Which solvable potential comes closest to the smeared Cornell potential for bottomonium?

In the continuum in three dimensions, H = −0.2∇² + V(r), in GeV and GeV⁻¹, for two quarks of mass 5, with V(r) = −0.6 erf(0.5r)/r + 0.18r. With n radial nodes, bound the levels (n = 0, ℓ = 3), (n = 1, ℓ = 2), (n = 2, ℓ = 1) and (n = 0, ℓ = 6) by pointwise comparison with solvable potentials. Errors, in brackets, are relative to the kinetic energy.

Bounds are rounded outwards (lower ones down, upper ones up). Errors and the gap come from the printed numbers.

Let U be V plus the centrifugal term. If U − W ≥ c everywhere, min–max puts each level above c plus W's level, and U − W ≤ c puts it below. Each c is proved in interval arithmetic, for rounded parameters. Only some of the forms tried are listed. On each side the last is the best, leaving aside any that barely improves on a simpler one. Errors are measured from the middle of the node count's interval.

For n = 0, ℓ = 3, U = −0.6 erf(0.5r)/r + 0.18r + 2.4/r², and a validated node count gives 0.76037 < E < 0.76038, with a kinetic energy near 0.364.
- The Coulomb form, W = 0.2[s(s − 1)/r² − b/r], has the level 0.2[−b²/(2n + 2s)²]. With s = 4 and b = 10.6: W = 2.4/r² − 2.12/r and U − W ≥ 1.0534, tightest at r ≈ 3.0. Adding 0.2[−(10.6/8)²] ≈ −0.3511 gives E ≥ 0.702 (16%).
- The Pöschl–Teller form, W = 0.2[α²s(s − 1)/sinh²(αr) − α²b(b + 1) sech²(αr)], has the level 0.2[−α²(b − s − 2n)²] if b > s + 2n. With α = 0.2, s = 3.78 and b = 12.6: W = 0.0840672/sinh²(0.2r) − 1.37088 sech²(0.2r) and U − W ≥ 1.38042, tightest at r ≈ 3.9. Adding 0.2[−(0.2·8.82)²] ≈ −0.62234 gives E ≥ 0.7580 (0.65%).
- From below, the search found no gain from moving s away from 4 in the Coulomb form.
- The oscillator form, W = 0.2[s(s − 1)/r² + b²r²], has the level 0.2[b(4n + 2s + 1)]. With s = 4 and b = 0.413: W = 2.4/r² + 0.0341138r² and U − W ≤ 0.0443, tightest at r ≈ 3.3. Adding 0.2[0.413·9] ≈ 0.7434 gives E ≤ 0.788 (7.6%).
- The trigonometric Rosen–Morse form, W = 0.2[s(s − 1)α²/sin²(αr) − bα cot(αr)], has the level 0.2[−b²/(2n + 2s)² + α²(n + s)²] inside a wall at π/α. With α = 0.29, s = 5.18 and b = 12.5: W = 0.364193368/sin²(0.29r) − 0.725 cot(0.29r) and U − W ≤ 0.60321, tightest at r ≈ 2.3 and 4.0. Adding 0.2[1.5022² − (12.5/10.36)²] ≈ 0.16016 gives E ≤ 0.7634 (0.83%).
- From above, the search found no gain from moving s away from 4 in the oscillator form.
The gap is 1.5%. This is how far the two best curves lie from U:
r | 1.7 | 2.4 | 3.2 | 4.1 | 5.1
probability inside r | 2% | 16% | 51% | 85% | 98%
Pöschl–Teller, below | 0.00806 | 0.00046 | 0.00093 | 0.00030 | 0.01284
trigonometric Rosen–Morse, above | 0.01526 | 0.00030 | 0.00140 | 0.00005 | 0.01109

For n = 1, ℓ = 2, U = −0.6 erf(0.5r)/r + 0.18r + 1.2/r², and a validated node count gives 0.87761 < E < 0.87762, with a kinetic energy near 0.393.
- Coulomb, with s = 3 and b = 10.5: W = 1.2/r² − 2.1/r and U − W ≥ 1.0467, tightest at r ≈ 3.0. Adding 0.2[−(10.5/8)²] ≈ −0.3445 gives E ≥ 0.702 (45%).
- Pöschl–Teller, with α = 0.2, s = 2.85 and b = 13.1: W = 0.04218/sinh²(0.2r) − 1.47768 sech²(0.2r) and U − W ≥ 1.41557, tightest at r ≈ 1.5 and 4.6. Adding 0.2[−(0.2·8.25)²] ≈ −0.54450 gives E ≥ 0.8710 (1.7%).
- Oscillator, with s = 3 and b = 0.381: W = 1.2/r² + 0.0290322r² and U − W ≤ 0.1081, tightest at r ≈ 3.8. Adding 0.2[0.381·11] ≈ 0.8382 gives E ≤ 0.947 (18%).
- Trigonometric Rosen–Morse, with α = 0.31, s = 4.11 and b = 10.5: W = 0.245671962/sin²(0.31r) − 0.651 cot(0.31r) and U − W ≤ 0.5985, tightest at r ≈ 4.6. Adding 0.2[1.5841² − (10.5/10.22)²] ≈ 0.2908 gives E ≤ 0.890 (3.2%).

For n = 2, ℓ = 1, U = −0.6 erf(0.5r)/r + 0.18r + 0.4/r², and a validated node count gives 0.9950 < E < 0.9951, with a kinetic energy near 0.425.
- Coulomb, with s = 2 and b = 10.6: W = 0.4/r² − 2.12/r and U − W ≥ 1.0534, tightest at r ≈ 3.0. Adding 0.2[−(10.6/8)²] ≈ −0.3511 gives E ≥ 0.702 (69%).
- Pöschl–Teller, with α = 0.19, s = 1.87 and b = 14.6: W = 0.011746218/sinh²(0.19r) − 1.6444272 sech²(0.19r) and U − W ≥ 1.5299, tightest at r ≈ 1.1 and 5.2. Adding 0.2[−(0.19·8.73)²] ≈ −0.5503 gives E ≥ 0.979 (3.8%).
- Oscillator, with s = 2 and b = 0.35: W = 0.4/r² + 0.0245r² and U − W ≤ 0.1818, tightest at r ≈ 4.3. Adding 0.2[0.35·13] ≈ 0.9100 gives E ≤ 1.092 (23%).
- Trigonometric Rosen–Morse, with α = 0.32, s = 3.13 and b = 8.99: W = 0.136538112/sin²(0.32r) − 0.57536 cot(0.32r) and U − W ≤ 0.644, tightest at r ≈ 1.2 and 5.2. Adding 0.2[1.6416² − (8.99/10.26)²] ≈ 0.3854 gives E ≤ 1.030 (8.2%).

For n = 0, ℓ = 6, U = −0.6 erf(0.5r)/r + 0.18r + 8.4/r², and a validated node count gives 1.20530 < E < 1.20531, with a kinetic energy near 0.488.
- Coulomb, with s = 7 and b = 21.7: W = 8.4/r² − 4.34/r and U − W ≥ 1.6411, tightest at r ≈ 4.6. Adding 0.2[−(21.7/14)²] ≈ −0.4805 gives E ≥ 1.160 (9.3%).
- Pöschl–Teller, with α = 0.12, s = 6.41 and b = 25.6: W = 0.099872928/sinh²(0.12r) − 1.9611648 sech²(0.12r) and U − W ≥ 2.26447, tightest at r ≈ 3.7. Adding 0.2[−(0.12·19.19)²] ≈ −1.06058 gives E ≥ 1.2038 (0.31%).
- Oscillator, with s = 7 and b = 0.331: W = 8.4/r² + 0.0219122r² and U − W ≤ 0.2345, tightest at r ≈ 4.7. Adding 0.2[0.331·15] ≈ 0.9930 gives E ≤ 1.228 (4.7%).
- Trigonometric Rosen–Morse, with α = 0.21, s = 8.55 and b = 21.4: W = 0.56935305/sin²(0.21r) − 0.8988 cot(0.21r) and U − W ≤ 0.87515, tightest at r ≈ 5.4. Adding 0.2[1.7955² − (21.4/17.1)²] ≈ 0.33153 gives E ≤ 1.2067 (0.29%).

By these comparisons, the step from (n = 0, ℓ = 3) up to (n = 1, ℓ = 2) is between 0.107 and 0.132, which proves their order.